The second heavy-hole miniband of a GaAs/AlGaAs superlattice with four layers in 6.7 nm

At zero in-plane momentum, a heavy hole's envelope u(z) has H = −(d/dz) p (d/dz) + V, with p = (38.1/m) meV nm² for a relative mass m. These model layers repeat without end:

layer | material | d (nm) | V (meV) | m
1 | Al0.4Ga0.6As | 0.5 | 200 | 0.39
2 | GaAs | 2 | 0 | 0.35
3 | Al0.4Ga0.6As | 1.2 | 200 | 0.39
4 | GaAs | 3 | 0 | 0.35

Enclose miniband 2 for all Bloch vectors, in meV.

All bounds are rounded outwards (lower ones down, upper ones up). Widths, gaps and percentages come from the printed bounds.

A free (Neumann) cut lets u jump, so it can only lower the levels. A hard (Dirichlet) one forces u = 0, and can only raise them. Neither leaves any dependence on the Bloch vector. Cutting all four interfaces leaves boxes with levels V + p(jπ/d)², from j = 0 if free and j = 1 if hard. Here p ≈ 97.69, 108.86, 97.69, 108.86 and pπ²/d² ≈ 3857, 268.6, 669.6, 119.4. Rounded outwards, the free levels start 0, 0, 119 and the hard ones 120, 269, 478.

Cutting through the middles of layers 1 and 3 leaves two wells.

between layers | lowest free levels ≥ | lowest hard levels ≤
1 and 3 | 46.6, 236.0 | 136.2, 543.0
3 and 1 | 30.5, 146.4 | 74.1, 296.1

Sorted, these put miniband 2 in [46.6, 136.2] and miniband 3 above 146.4, which proves a gap between them.

Each level is certified by a count. A layer's solution with end values u and w gives ⟨H − E⟩ = a(u² + w²) − 2buw, where q = √(|E − V|/p), a = pq cot qd and b = pq/sin qd (hyperbolic if E < V). Adding these forms gives an exact Schur complement, a cyclic matrix in which neighbouring interfaces couple by −b (the last by +b if u is antiperiodic). So the levels below E number Σ ⌊qd/π⌋, over layers with E > V, plus that matrix's negative pivots (Wittrick–Williams).

By Floquet theory the bottom of miniband 2 is the second antiperiodic level. At E = 76, with p and q unrounded in the later columns:

layer | E − V | q | qd | a | b
1 | −124 | 1.1266 | 0.563 | 215.63 | 185.42
2 | 76 | 0.8356 | 1.671 | −9.16 | 91.42
3 | −124 | 1.1266 | 1.352 | 125.86 | 61.04
4 | 76 | 0.8356 | 2.507 | −123.47 | 153.36

From the interface before layer 1, the diagonal is 92.16, 206.47, 116.70, 2.39 and the corner entry 153.36. These rounded entries have pivots 92.2, −167, 167, 0.66, of the same signs as the exact ones, so the count is 0 + 1 = 1 and the bottom is above 76.

The top of miniband 2 is the second periodic level. At E = 103.6:

layer | E − V | q | qd | a | b
1 | −96.4 | 0.9934 | 0.497 | 211.19 | 187.58
2 | 103.6 | 0.9756 | 1.951 | −42.45 | 114.37
3 | −96.4 | 0.9934 | 1.192 | 116.75 | 64.91
4 | 103.6 | 0.9756 | 2.927 | −486.46 | 497.92

From the interface before layer 1, the diagonal is −275.27, 168.74, 74.30, −369.71 and the corner entry −497.92. These rounded entries have pivots −275, 297, 30.2, −1.3, of the same signs as the exact ones, so the count is 0 + 2 = 2 and the top is below 103.6.

Bisecting on the same count gives the levels for each choice of cut:

cut at | bottom ≥ | top ≤ | excess over the last row's width | time
every interface | 0 | 269 | 878% | –
every barrier | 46.6 | 136.2 | 226% | 0.2 s
middle of layer 1 only | 56.1 | 114.9 | 114% | 68 ms on average
middle of layer 2 only | 73 | 175 | 271% | –
middle of layer 3 only | 74.7 | 105.1 | 11% | –
middle of layer 4 only | 49 | 175 | 358% | –
no cut | 76.07 | 103.57 | – | 51 ms

The free cut in layer 1 loses about 20 at the bottom. Adding γu² just after it and subtracting γu² just before it changes nothing in the uncut crystal, but makes the bound 71.94 at γ = 69, 76.06 at γ = 140 and 71.53 at γ = 270 meV nm. These γ are chosen from the uncut crystal's edge state, as about half, once and twice its p(du/dz)/u ≈ 137 there.

With no cut, the bottom is also at most 76.08 and the top at least 103.56, so the width lies in [27.48, 27.50]. Miniband 1 ends in [45.31, 45.32], so the gap below lies in [30.75, 30.77]. Miniband 3 starts in [175.97, 175.98], so the gap above lies in [72.40, 72.42].